Two qubits with antisymmetric exchange, and two modes with bond and quadrature coupling

With Pauli matrices X, Y, Z and untruncated oscillators a and b, in units of a's quantum,
H = Z₁ + Z₂ + X₁Z₂ − Z₁X₂ + a†a + 2b†b + 0.15(X₁Z₂ − Z₁X₂)(a + a†) + [0.5iY₁b† + h.c.].
Bound the ground energy E from below, by sums of squares and by constraints on the ground state's moments.

Bounds are rounded outwards (lower ones down, upper ones up). Gaps and percentages come from the printed numbers.

H is real. A Ritz state with up to 6 quanta gives E ≤ −2.92180829, which is S ≈ 0.0934 below the uncoupled level at −2.8284. Dropping the squares A†A with A = 0.15(X₁Z₂ − Z₁X₂) + a and 2A†A with A = 0.25iY₁ + b leaves −0.17 + Z₁ + Z₂ + X₁Z₂ − Z₁X₂ + 0.045Y₁Y₂, so E ≥ −3.0214, a gap of 1.1 S.

Any other squares A†A may be dropped too, if what remains acts on the qubits alone. Letting A combine a, a†, b, b† and qubit operators of the same symmetry gives −2.9234, closing 98% of that gap. Further terms in A, the best pair first, with the runners-up in brackets:
Z₁Z₂b and Z₁Z₂b†: −2.92227, 99.5% closed (in their place, the pair with iY₁a would reach about −2.92253 and that with iY₁b −2.92253).

Pruned and rounded, such a certificate is H = R + Σ Qᵢⱼvᵢ†vⱼ, with Q positive semidefinite and given by its lower triangle:
v = (1, X₁Z₂, Y₁Y₂, iY₁Z₂, Z₁X₂, iZ₁Y₂, Z₁Z₂, a, b, Z₁Z₂b, Z₁Z₂b†),
Q = [0.491; 0.64, 0.881; −0.129, −0.169, 0.035; −0.319, −0.417, 0.084, 0.208; −0.07, −0.11, 0.018, 0.045, 0.035; −0.067, −0.088, 0.018, 0.044, 0.008, 0.011; −0.118, −0.154, 0.031, 0.077, 0.017, 0.016, 0.029; 0, 0.15, 0, 0, −0.15, 0, 0, 1; 0, 0, 0, 0, 0, 0, 0, 0, 0.001; 0.117, 0.35, −0.031, −0.076, 0.017, −0.016, −0.028, 0, 0, 1.97; −0.117, −0.15, 0.031, 0.076, 0.017, 0.016, 0.028, 0, 0, 0, 0.029].
Expanding reproduces H's terms with oscillators, for example:
iY₁b: −0.35 − 0.15 = −0.5
X₁Z₂a: 0.15
Z₁X₂a: −0.15
a†a: 1
b†b: 0.001 + 1.97 + 0.029 = 2
b: −0.028 + 0.028 = 0
X₁b: −0.076 + 0.076 = 0
X₂b: −0.016 + 0.016 = 0
iY₂b: −0.017 + 0.017 = 0
X₁X₂b: 0.031 − 0.031 = 0
What remains is R = −1.719 − 0.118X₁ + 0.166Z₁ + 0.136X₂ + 1.016Z₂ − 0.026X₁X₂ − 0.316X₁Z₂ + 0.478Y₁Y₂ − 0.522Z₁X₂ + 0.236Z₁Z₂, whose lowest eigenvalue gives E ≥ −2.949. This short version closes 73% of the first gap.

Allowing every A that is linear in the oscillators is the same as minimizing ⟨H⟩ over moments of degree 2 with all ⟨A†A⟩ ≥ 0, and gives −2.92180928. An eigenstate also has ⟨[H, O]⟩ = 0.
A ground state has ⟨O†[H, O]⟩ ≥ 0 as well, since O cannot lower its energy. The cases that limit the fourth moments are
O = a²: ⟨0.3(X₁Z₂a†²a − Z₁X₂a†²a) + 2a†²a²⟩ ≤ 0.
O = ab: ⟨0.5iY₁a†b†a + 0.15(X₁Z₂a†b†b − Z₁X₂a†b†b) + 3a†b†ab⟩ ≤ 0.
O = b²: ⟨iY₁b†²b + 4b†²b²⟩ ≤ 0.

In the table O runs over the products whose commutator fits the degree, and ⟨Oᵢ†[H, Oⱼ]⟩ is a positive matrix.
constraints | moments | lower bound | gap/S | time
degree 2: squares | 125 | −2.92180928 | 1.1e-5 | 20 ms
and [H, O] | 125 | −2.92180850 | 2.2e-6 | 30 ms
and O†[H, O] | 125 | −2.92180847 | 1.9e-6 | 60 ms
degree 4: squares alone | 571 | −2.92180928 | 1.1e-5 | 0.4 s
and O†[H, O] for O = a², ab, b² | 571 | −2.92180830* | 1.1e-7 | 0.5 s
and [H, O] | 571 | −2.92180830* | 1.1e-7 | 0.8 s
and O†[H, O] | 571 | −2.92180830* | 1.1e-7 | 2 s
*Proved, but the solver was too inaccurate to tell whether these constraints give more.
Squares of degree 4 alone gain nothing, as their quartic terms cannot cancel. The solver's residuals are bounded with the ground state's ‖aᵏψ‖ ≤ 0.3ᵏ and ‖bᵏψ‖ ≤ 0.25ᵏ, which follow from taking those powers for O. Maximizing ⟨H⟩ under the last row's constraints gives E ≤ −2.9218082 with no trial state.

With ⟨H⟩ held below the Ritz bound, the sixth row encloses these moments of the equal mixture of ground states:
moment | first row's optimum (uncertified) | proved
⟨Z₁⟩ | −0.677 | [−0.6767, −0.6766]
⟨Z₂⟩ | −0.693 | [−0.6933, −0.6932]
⟨X₁Z₂⟩ | −0.715 | [−0.7146, −0.7145]
⟨Z₁X₂⟩ | 0.713 | [0.7127, 0.7128]
⟨iY₁b⟩ | 0.084 | [0.0842, 0.0843]
⟨X₁Z₂a⟩ | −0.172 | [−0.1719, −0.1718]
⟨Z₁X₂a⟩ | 0.172 | [0.1716, 0.1717]
⟨a²⟩ | 0.052 | [0.0515, 0.0516]
⟨a†a⟩ | 0.047 | [0.0473, 0.0474]